Exactly solvable pieces for the spin-3/2 Heisenberg model on a 3/8-depleted triangular lattice, J = (1, 1, 1/2)

Spins 3/2 sit on an infinite triangular lattice with 3/8 of its sites removed. Its 2D cell has ten sites (A, B1 to B6, C1 to C3), and C2(0,−1) is C2 shifted by (0,−1) cells. Each cell's 18 bonds form three symmetry classes:
class 1, J₁ = 1: B1–C1, B2–C2, B3–C3, B4–C2(0,−1), B5–C1(−1,0), B6–C3(−1,1) (making three-site paths)
class 2, J₂ = 1: A–B1, A–B2, A–B3, A–B4, A–B5, A–B6 (making six-arm stars)
class 3, J₃ = 1/2: B1–B2, B1–B3, B2–B6, B3–B4, B4–B5, B5–B6 (making hexagons)
H = Σ J Sᵢ·Sⱼ counts each bond once, with ħ = 1. Bound the ground-state energy per site, e.

Decimal bounds are rounded outwards (lower ones down, upper ones up). Gaps and percentages come from the printed numbers.

Let cₖ be the mean of ⟨S·S⟩ over class k. The classes have 3/5, 3/5 and 3/5 bonds per site, so e = (3/5)c₁ + (3/5)c₂ + (3/10)c₃. An operator inequality on a small piece, averaged over its symmetry copies, constrains c₁, c₂ and c₃ in any state. Minimizing e under such constraints gives a lower bound. A piece's sites are numbered as listed, and a sum of spins shares its letter with its quantum number.

Single bonds allow −15/4 ≤ c₁, c₂, c₃ ≤ 9/4, so e ≥ −45/8, with the optimum c = (−15/4, −15/4, −15/4).

Stars.
(a) On the two-arm star {C1, B1, B5(1,0)}, K = S₂+S₃ and T = S₁+K give S₁·K = (1/2)T(T+1) − (1/2)K(K+1) − 15/8, with minimum −6 at (K, T) = (3, 3/2) (next −9/2 at (2, 1/2), then −7/2 at (3, 5/2)). Its two bonds of class 1 give 2c₁ ≥ −6, which the last optimum's −15/2 violates.
(b) On the four-arm star {B1, A, B2, B3, C1}, K = S₂+S₃+S₄+S₅ and T = S₁+K give S₁·K = (1/2)T(T+1) − (1/2)K(K+1) − 15/8, with minimum −21/2 at (K, T) = (6, 9/2) (next −9 at (5, 7/2), then −15/2 at (4, 5/2)). Its bonds 1–5 (class 1), 1–2 (class 2) and 1–3, 1–4 (class 3) give c₁ + c₂ + 2c₃ ≥ −21/2, which the last optimum's −15 violates.
(c) On the six-arm star {A, B1, B2, B3, B4, B5, B6}, K = S₂+…+S₇ and T = S₁+K give S₁·K = (1/2)T(T+1) − (1/2)K(K+1) − 15/8, with minimum −15 at (K, T) = (9, 15/2) (next −27/2 at (8, 13/2), then −12 at (7, 11/2)). Its six bonds of class 2 give 6c₂ ≥ −15, which the last optimum's −45/2 violates.
By (a), (b) and (c), e = (9/40)(2c₁) + (3/20)(c₁ + c₂ + 2c₃) + (3/40)(6c₂) ≥ −27/20 − 63/40 − 9/8 = −81/20, now at c = (−3, −5/2, −5/2).

Simplices.
(d) On the triangle {A, B1, B2}, T = S₁+S₂+S₃ gives S₁·S₂ + S₁·S₃ + S₂·S₃ = (1/2)T(T+1) − 45/8, with minimum −21/4 at T = 1/2 (next −15/4 at 3/2, then −5/4 at 5/2). Its bonds 1–2, 1–3 (class 2) and 2–3 (class 3) give 2c₂ + c₃ ≥ −21/4, which the last optimum's −15/2 violates.
By (a) and (d), e = (3/10)(2c₁) + (3/10)(2c₂ + c₃) ≥ −9/5 − 63/40 = −27/8, now at c = (−3, −5/2, −1/4).

Complete multipartite pieces gain nothing, as c = (−3, −5/2, −1/4) still satisfies the one inequality kept for these pieces: 2c₂ + 2c₃ ≥ −12, from equal weights on the square {A, B1, B2, B3} (opposite corners first).

Pieces with weighted inner bonds.
(e) On the 5-site piece {B1, C1, A, B2, B3}, K = S₄+S₅, L = S₃+K, M = S₂+L and T = S₁+M give 7S₁·M + 3S₃·K = (7/2)T(T+1) − (7/2)M(M+1) + (3/2)L(L+1) − (3/2)K(K+1) − 75/4, with minimum −63 at (K, L, M, T) = (3, 5/2, 4, 5/2) and (3, 7/2, 5, 7/2) (next −60 at (3, 3/2, 3, 3/2) and (3, 9/2, 6, 9/2)). Its bonds 1–2 (class 1), 1–3, 3–4, 3–5 (class 2) and 1–4, 1–5 (class 3), counted with their weights, give 7c₁ + 13c₂ + 14c₃ ≥ −63, which the last optimum's −57 satisfies.
(f) On the three-triangle windmill {A, B1, B3, B2, B6, B4, B5}, K = S₂+S₃, L = S₄+S₅, M = S₆+S₇, N = K+L+M and T = S₁+N give 4S₁·N + 3S₆·S₇ + 3S₄·S₅ + 3S₂·S₃ = 2T(T+1) − 2N(N+1) + (3/2)M(M+1) + (3/2)L(L+1) + (3/2)K(K+1) − 165/4, with minimum −195/4 at (K, L, M, N, T) = (1, 1, 1, 3, 3/2), (1, 1, 2, 4, 5/2), (1, 2, 2, 5, 7/2) and (2, 2, 2, 6, 9/2) (next −183/4), up to swapping like groups of sites. Its bonds 1–2, 1–3, 1–4, 1–5, 1–6, 1–7 (class 2) and 2–3, 4–5, 6–7 (class 3), counted with their weights, give 24c₂ + 9c₃ ≥ −195/4, which the last optimum's −249/4 violates.
By (a), (e) and (f), e = (99/365)(2c₁) + (3/365)(7c₁ + 13c₂ + 14c₃) + (3/146)(24c₂ + 9c₃) ≥ −594/365 − 189/365 − 585/584 = −9189/2920, now at c = (−3, −203/146, −499/292).

Trial states give upper bounds.
Point the spins in a plane, with A at 0°, B1 at 120°, B2 at 240°, B3 at 240°, B4 at 120°, B5 at 240°, B6 at 120°, C1 at 300°, C2 at 60°, C3 at 60°, and turn them by 240° and 120° per cell along the two axes. Then c₁ = (9/4)cos 180°, c₂ = (9/4)cos 120° and c₃ = (9/4)cos 120°, so e ≤ −189/80 = −2.3625.
Put B2, B3, B4, B6 and C1 down and A, B1, B5, C2 and C3 up in every cell. Then 6 of 6, 4 of 6 and 4 of 6 bonds are antiparallel, so c = (−9/4, −3/4, −3/4) and e ≤ −81/40 = −2.025.
On each antiparallel bond of class 1 or 2, with i up and j down, now apply exp(−2iθ SˣᵢSʸⱼ), and write s = sin θ, u = cos θ. These gates commute, and a partner of spin S shortens a site's mean spin by u^(2S). Summing 2S over a site's partners gives m = 12 (A), 3 (B1, B5) and 6 (B2, B3, B4, B6, C1, C2, C3). With g = uᵐ⁻¹, a gated bond's ⟨S·S⟩ is multiplied by gᵢgⱼ + s(gᵢ + gⱼ), and any other's by u^(2S) for each partner that its ends don't share:
  c₁ = −(3/4)u⁷ − (3/2)u¹⁰ − (3/4)su² − (15/4)su⁵
  c₂ = (3/4)u¹⁵ − (3/2)u¹⁶ − (3/2)su⁵ − (3/2)su¹¹
  c₃ = (3/4)u⁶ − (3/2)u⁹
At s = 0.17, c ≈ (−2.6885, −1.0384, −0.6277) and e ≤ −2.4244.
Or isolate the bonds {A, B6} and {B3, C3} and the two-arm stars {C1, B1, B5(1,0)} and {C2, B2, B4(0,1)}, repeated in every cell. Rotation-averaged ground states make all other bonds vanish. On {C1, B1, B5(1,0)}, the levels are those of (a). So e ≤ (−2 × 15/4 − 2 × 6)/10 = −39/20 = −1.95.

Each row keeps the pieces above it, except in the last column. Gaps run from the exact fractions above to the −2.4244 of the gated state, relative to its magnitude.
pieces added | inequalities kept for these pieces (the strongest for each left side) | e ≥ | gap | e ≥ from these and single bonds
single bonds | 6 | −5.6250 | 132% | −5.6250
stars | 10 | −4.0500 | 67% | −4.0500
simplices | 1 | −3.3750 | 39% | −3.8250
complete multipartite pieces | 1 | −3.3750 | 39% | −5.1750
pieces with weighted inner bonds | 61 | −3.1470 | 30% | −3.4584
The last column also rests on:
  4c₁ + 7c₂ + 4c₃ ≥ −117/4, from weights 4 (1–2, 1–3, 1–4) and 3 (3–4) on the tailed triangle {B1, C1, A, B2}
  12c₂ + 3c₃ ≥ −93/4, from weights 2 (1–2, 1–3, 1–4, 1–5, 1–6, 1–7) and 1 (2–3, 4–5, 6–7) on the three-triangle windmill {A, B1, B3, B2, B6, B4, B5}
  for simplices, e = (3/5)c₁ + (3/10)(2c₂ + c₃) ≥ −9/4 − 63/40 = −153/40
  for complete multipartite pieces, e = (3/5)c₁ + (3/10)c₂ + (3/20)(2c₂ + 2c₃) ≥ −9/4 − 9/8 − 9/5 = −207/40
  for pieces with weighted inner bonds, e = (1/3)c₁ + (1/15)(4c₁ + 7c₂ + 4c₃) + (1/90)(12c₂ + 3c₃) ≥ −5/4 − 39/20 − 31/120 = −83/24
Of the inequalities kept in all rows together, 64 aren't printed above, as no bound in the table needs them.

So −3.1470 ≤ e ≤ −2.4244. The gated state leaves slack 0.6230 in (a), 21.8935 in (e) and 18.1791 in (f). Multiplied by 99/365, 3/365 and 3/146, that is 23%, 25% and 52% of the gap of 0.7226. With e ≤ −2.4244, single bonds and the lettered inequalities force −3.000 ≤ c₁ ≤ −1.668; −2.500 ≤ c₂ ≤ 0.835.

Varying J₃ alone also uses:
  c₁ + 2c₃ ≥ −33/4, from equal weights on the three-arm star {B1, B2, B3, C1}
  12c₂ + 3c₃ ≥ −93/4, as above
The bound is then a broken line:
J₃ | optimal c | e ≥
0 to 1/4 | (−3, −5/2, 9/4) | −33/10 + (27/20)J₃
1/4 to 3/8 | (−3, −7/4, −3/4) | −57/20 − (9/20)J₃
3/8 to 14/13 | (−3, −203/146, −499/292) | −1923/730 − (1497/1460)J₃
14/13 to 2 | (−3, −21/52, −21/8) | −531/260 − (63/40)J₃